One electron in LiHe₄¹⁰⁺, with neighbouring nuclei 1.2 bohr apart

Nuclei of charges 3, 2, 2, 2 and 2 are fixed with the last four 1.2 bohr from the first, in tetrahedral directions. In atomic units and in the continuum, an electron has h = −∇²/2 − Σ Zₖ/rₖ. Bound its lowest level E.

Final and intermediate bounds are rounded outwards (lower ones down, upper ones up), with their coefficients rounded in the safe direction and distances between nuclei down. Gaps come from the printed bounds.

1. The united atom. With kinetic shares 3/11, 2/11, 2/11, 2/11, 2/11, h is an average of atoms of charge 11, so E ≥ −11²/2 = −60.5.

2. One function on each nucleus. With K = (κ² − ∇²)/2, each 1/rₖ is K/κ on e^(−κrₖ) and at most K/(2κ) on its K-orthogonal complement (Coulomb Sturmians). In K's inner product their normalized overlap is S = (1 + κd)e^(−κd) at distance d. So h's nth level is at least −κ²/2 if Σ Zₖ + λₙ ≤ 2κ, where λₙ is the nth largest eigenvalue of SₖₗZₗ.
At κ = 7.01, S is at most 0.0021 (d = 1.2) and 0.0001 (d = 1.2√(8/3)), and λ₁ is at most the largest row sum with the weights 1, 0.01, 0.01, 0.01, 0.01:
nucleus 1: 3 + 0.08·0.0021 ≤ 3.001
nuclei 2, 3, 4 and 5: 2 + (3·0.0021 + 0.06·0.0001)/0.01 ≤ 2.631
As 11 + 3.001 ≤ 2·7.01, E ≥ −7.01²/2 ≥ −24.58.

3. A ball around each nucleus. For any vector field F, −∇² ≥ div F − F². Take F outward, of size Z(1 − x²) with x = r/a, in disjoint balls of radius a, and zero outside. In a ball that leaves the potential −W, with W ≤ Z²(1 − x²)²/2 + 2Zx/a + Σ Zₖ/(dₖ − ax), summed over the other nuclei at distances dₖ. That sum is convex, so it lies below its chord. The resulting quartic is convex for x ≥ 0.6, and below that x² − x⁴/2 ≥ 0.82x². Outside the balls the attraction is harmonic, so it peaks on a surface, where it's below W. Hence E ≥ −max W.
Nucleus 1, a = 0.6: the chord runs from 8/1.2 ≤ 6.667 to 8/0.6 ≤ 13.34, so
W ≤ 11.167 + 16.68x − 9x² + 9x⁴/2 ≤ max(11.167 + 0.6·16.68 − 0.36·7.38, 23.347) ≤ 23.35.
Nuclei 2, 3, 4 and 5, a = 0.6: the chord runs from 3/1.2 + 6/1.959 ≤ 5.563 to 3/0.6 + 6/1.359 ≤ 9.416, so
W ≤ 7.563 + 10.52x − 4x² + 2x⁴ ≤ max(7.563 + 0.6·10.52 − 0.36·3.28, 16.083) ≤ 16.09.
So E ≥ −23.35.

4. A trial state. Put e^(−s) at nucleus 1, with s = 3r. Its kinetic energy is (1/2)·3², and its potential is 3·v(s), with v = 1/s − (1/s + 1)e^(−2s).
Charge 3 at the centre: v = 1.
Charge 8 at distance 1.2: s = 3.6 and v ≥ 0.27682.
So E ≤ (1/2)·3² − 3·(3 + 8·0.27682) ≤ −11.14.

Result: −23.35 ≤ E ≤ −11.14. Relative to the trial state's total binding, 11.14, the gaps are 443% (united atom), 121% (Sturmians) and 110% (balls). The nuclei repel by 24/1.2 + 24/(1.2√(8/3)) ≥ 32.24, so the total is at least 8.89, above the −9/2 of separated nuclei.

Second case. Nuclei of charges 3, 2, 2, 2 and 2 are fixed with the last four 1.65 bohr from the first, in tetrahedral directions.

1. The united atom. As in the last case.

2. One function on each nucleus.
At κ = 7.01, S is at most 0.0002 (d = 1.65) and 0.0001 (d = 1.65√(8/3)), and λ₁ is at most the largest row sum with the weights 1, 0.01, 0.01, 0.01, 0.01:
nucleus 1: 3 + 0.08·0.0002 ≤ 3.001
nuclei 2, 3, 4 and 5: 2 + (3·0.0002 + 0.06·0.0001)/0.01 ≤ 2.061
As 11 + 3.001 ≤ 2·7.01, E ≥ −7.01²/2 ≥ −24.571.

3. A ball around each nucleus.
Nucleus 1, a = 0.825: the chord runs from 8/1.65 ≤ 4.849 to 8/0.825 ≤ 9.697, so
W ≤ 9.349 + 12.13x − 9x² + 9x⁴/2 ≤ max(9.349 + 0.6·12.13 − 0.36·7.38, 16.979) = 16.979.
Nuclei 2, 3, 4 and 5, a = 0.825: the chord runs from 3/1.65 + 6/2.694 ≤ 4.046 to 3/0.825 + 6/1.869 ≤ 6.847, so
W ≤ 6.046 + 7.650x − 4x² + 2x⁴ ≤ max(6.046 + 0.6·7.650 − 0.36·3.28, 11.696) = 11.696.
So E ≥ −16.979.

4. A trial state. Put e^(−s) at nucleus 1, with s = 3r. Its kinetic energy is (1/2)·3², and its potential is 3·v(s), with v = 1/s − (1/s + 1)e^(−2s).
Charge 3 at the centre: v = 1.
Charge 8 at distance 1.65: s = 4.95 and v ≥ 0.20195.
So E ≤ (1/2)·3² − 3·(3 + 8·0.20195) ≤ −9.346.

Result: −16.979 ≤ E ≤ −9.346. Relative to the trial state's total binding, 9.346, the gaps are 547% (united atom), 163% (Sturmians) and 81.7% (balls). The nuclei repel by 24/1.65 + 24/(1.65√(8/3)) ≥ 23.452, so the total is at least 6.473, above the −9/2 of separated nuclei.

Third case. Nuclei of charges 3, 2, 2, 2 and 2 are fixed with the last four 2 bohr from the first, in tetrahedral directions.

1. The united atom. As in the last case.

2. A ball around each nucleus.
Nucleus 1, a = 1: the chord runs from 8/2 = 4 to 8 = 8, so
W ≤ 8.5 + 10x − 9x² + 9x⁴/2 ≤ max(8.5 + 0.6·10 − 0.36·7.38, 14) = 14.
Nuclei 2, 3, 4 and 5, a = 1: the chord runs from 3/2 + 6/3.265 ≤ 3.338 to 3 + 6/2.265 ≤ 5.650, so
W ≤ 5.338 + 6.312x − 4x² + 2x⁴ ≤ max(5.338 + 0.6·6.312 − 0.36·3.28, 9.65) = 9.65.
So E ≥ −14.

3. A trial state. Put e^(−s) at nucleus 1, with s = 3r. Its kinetic energy is (1/2)·3², and its potential is 3·v(s), with v = 1/s − (1/s + 1)e^(−2s).
Charge 3 at the centre: v = 1.
Charge 8 at distance 2: s = 6 and v ≥ 0.16665.
So E ≤ (1/2)·3² − 3·(3 + 8·0.16665) ≤ −8.499.

Result: −14 ≤ E ≤ −8.499. Relative to the trial state's total binding, 8.499, the gaps are 612% (united atom) and 64.7% (balls). The nuclei repel by 24/2 + 24/(2√(8/3)) ≥ 19.348, so the total is at least 5.348, above the −9/2 of separated nuclei.